Sharing the kinetic energy among the terms of the potential −4/r + 0.25√r + 0.25r + r^(3/2) in two dimensions

In the continuum in two dimensions, H = −∇² + V(r) (ħ = 1, mass ½), with V(r) = −4/r + 0.25√r + 0.25r + r^(3/2). Bound the lowest level E for |m| = 1, |m| = 2 and |m| = 4 by splitting H into four one-term problems. Errors, in brackets, are relative to the kinetic energy.

Bounds are rounded outwards (lower ones down, upper ones up), and the scaled levels ε are rounded down. Errors come from the printed numbers.

Give each term a share x of T = −∇². The lowest level of a sum is at least the sum of the lowest levels, which by scaling are 16ε/x for −4/r, 0.25^(4/5) x^(1/5) ε for 0.25√r, 0.25^(2/3) x^(1/3) ε for 0.25r and x^(3/7) ε for r^(3/2). Each ε is the level for coefficients of unit size. It depends on λ, where the centrifugal term is (λ² − ¼)/r². For −1/r, ε = −1/(1 + 2λ)². Validated node counts bound ε from below in the other cases. The best shares make ⟨T⟩ equal in the pieces' own ground states. Next, λ²/r² can have its own shares y, so that a piece's kinetic part is proportional to x(−d²/dr² − 1/(4r²)) + yλ²/r², and its own λ is λ√(y/x). The best y make the pieces agree on ⟨1/r²⟩ too. Moments are uncertified, as is a piece's slack, which is its energy in the true state minus its lowest level. Errors are measured from the middle of the true level's interval.

For |m| = 1, λ = 1, and the true level has 0.15691 < E < 0.15692, ⟨T⟩ ≈ 3.49 and ⟨1/r²⟩ ≈ 2.15. With ε = −1/9, 2.08626, 2.87209 and 3.49335, equal shares give −7.111 + 0.522 + 0.718 + 1.928, or E ≥ −3.95 (118%), and ⟨T⟩ ≈ 28.4, 0.417, 0.957 and 3.31. Shares 0.716, 0.0177, 0.0363 and 0.23 give −2.4829 + 0.3071 + 0.3774 + 1.8608, or E ≥ 0.062 (2.7%), with ⟨T⟩ ≈ 3.47, 3.47, 3.47 and 3.47, and ⟨1/r²⟩ ≈ 2.31, 1.92, 1.84 and 1.78. With both kinds of share:
term | x | y | own λ | ε | level | ⟨1/r²⟩ | share of slack
−4/r | 0.552 | 0.8076 | 1.2096 | −0.0855401 | −2.4794 | 2.17 | 47%
0.25√r | 0.024 | 0.0137 | 0.75554 | 1.96859 | 0.3080 | 2.17 | 1%
0.25r | 0.054 | 0.0257 | 0.68987 | 2.54724 | 0.3821 | 2.17 | 4%
r^(3/2) | 0.37 | 0.153 | 0.64305 | 2.93609 | 1.9174 | 2.17 | 48%
This sums to E ≥ 0.128 (0.83%), so y removes 70% of the error. The radial function r exp(−½r/b) has ⟨H⟩ ≈ 0.25/b² − 1.33333/b + 0.484655√b + b + 8.7238b^(3/2). At b = 0.263 that is 3.6143 − 5.0697 + 0.2485 + 0.2630 + 1.1766, so E ≤ 0.233 (2.2%). The radial function r exp(−½(r/b)^1.3) has ⟨H⟩ ≈ 0.681672/b² − 2.181097/b + 0.370541√b + 0.577144b + 3.75746b^(3/2). At b = 0.442 that is 3.48924 − 4.93461 + 0.24635 + 0.25510 + 1.10415, so E ≤ 0.1603 (0.097%).

For |m| = 2, λ = 2, and the true level has 3.219730 < E < 3.219731, ⟨T⟩ ≈ 3.27 and ⟨1/r²⟩ ≈ 0.595. With ε = −0.04, 2.48857, 3.8175 and 4.98674, equal shares give −2.560 + 0.622 + 0.954 + 2.753, or E ≥ 1.76 (45%), and ⟨T⟩ ≈ 10.2, 0.498, 1.27 and 4.72. Shares 0.442, 0.0237, 0.0605 and 0.4738 give −1.4480 + 0.3884 + 0.5947 + 3.6206, or E ≥ 3.155 (2.0%), with ⟨T⟩ ≈ 3.28, 3.28, 3.28 and 3.28, and ⟨1/r²⟩ ≈ 0.655, 0.585, 0.570 and 0.557. With both kinds of share:
term | x | y | own λ | ε | level | ⟨1/r²⟩
−4/r | 0.23 | 0.5126 | 2.9858 | −0.0205753 | −1.43133 | 0.598
0.25√r | 0.027 | 0.0226 | 1.8298 | 2.42697 | 0.38877 | 0.598
0.25r | 0.077 | 0.0548 | 1.6872 | 3.53549 | 0.59691 | 0.597
r^(3/2) | 0.666 | 0.41 | 1.5692 | 4.35388 | 3.65782 | 0.597
This sums to E ≥ 3.2121 (0.23%), so y removes 88% of the error. The radial function r² exp(−½(r/b)^1.5) has ⟨H⟩ ≈ 1.379194/b² − 1.852106/b + 0.385855√b + 0.612975b + 4b^(3/2). At b = 0.649 that is 3.274432 − 2.853784 + 0.310847 + 0.397821 + 2.091352, so E ≤ 3.22067 (0.029%).

For |m| = 4, λ = 4, and the true level has 7.1241060 < E < 7.1241061, ⟨T⟩ ≈ 4.13 and ⟨1/r²⟩ ≈ 0.213. With ε = −1/81, 3.08742, 5.42902 and 7.78024, equal shares give −0.790 + 0.772 + 1.357 + 4.295, or E ≥ 5.63 (36%), and ⟨T⟩ ≈ 3.16, 0.617, 1.81 and 7.36. Shares 0.219, 0.0232, 0.0724 and 0.6854 give −0.9020 + 0.4798 + 0.8980 + 6.6173, or E ≥ 7.093 (0.75%), with ⟨T⟩ ≈ 4.12, 4.14, 4.13 and 4.14, and ⟨1/r²⟩ ≈ 0.229, 0.216, 0.212 and 0.209. With both kinds of share:
term | x | y | own λ | ε | level | ⟨1/r²⟩
−4/r | 0.085 | 0.243 | 6.7632 | −0.00473895 | −0.89204 | 0.214
0.25√r | 0.021 | 0.0237 | 4.2494 | 3.15064 | 0.47995 | 0.213
0.25r | 0.076 | 0.0717 | 3.8852 | 5.34339 | 0.89822 | 0.213
r^(3/2) | 0.818 | 0.6616 | 3.5973 | 7.2333 | 6.63659 | 0.213
This sums to E ≥ 7.1227 (0.034%), so y removes 95% of the error. The radial function r⁴ exp(−½(r/b)^1.7) has ⟨H⟩ ≈ 3.071303/b² − 1.5351997/b + 0.4135549√b + 0.6945933b + 4.7344362b^(3/2). At b = 0.862 that is 4.1334066 − 1.7809741 + 0.3839607 + 0.5987394 + 3.7890398, so E ≤ 7.124173 (0.0016%).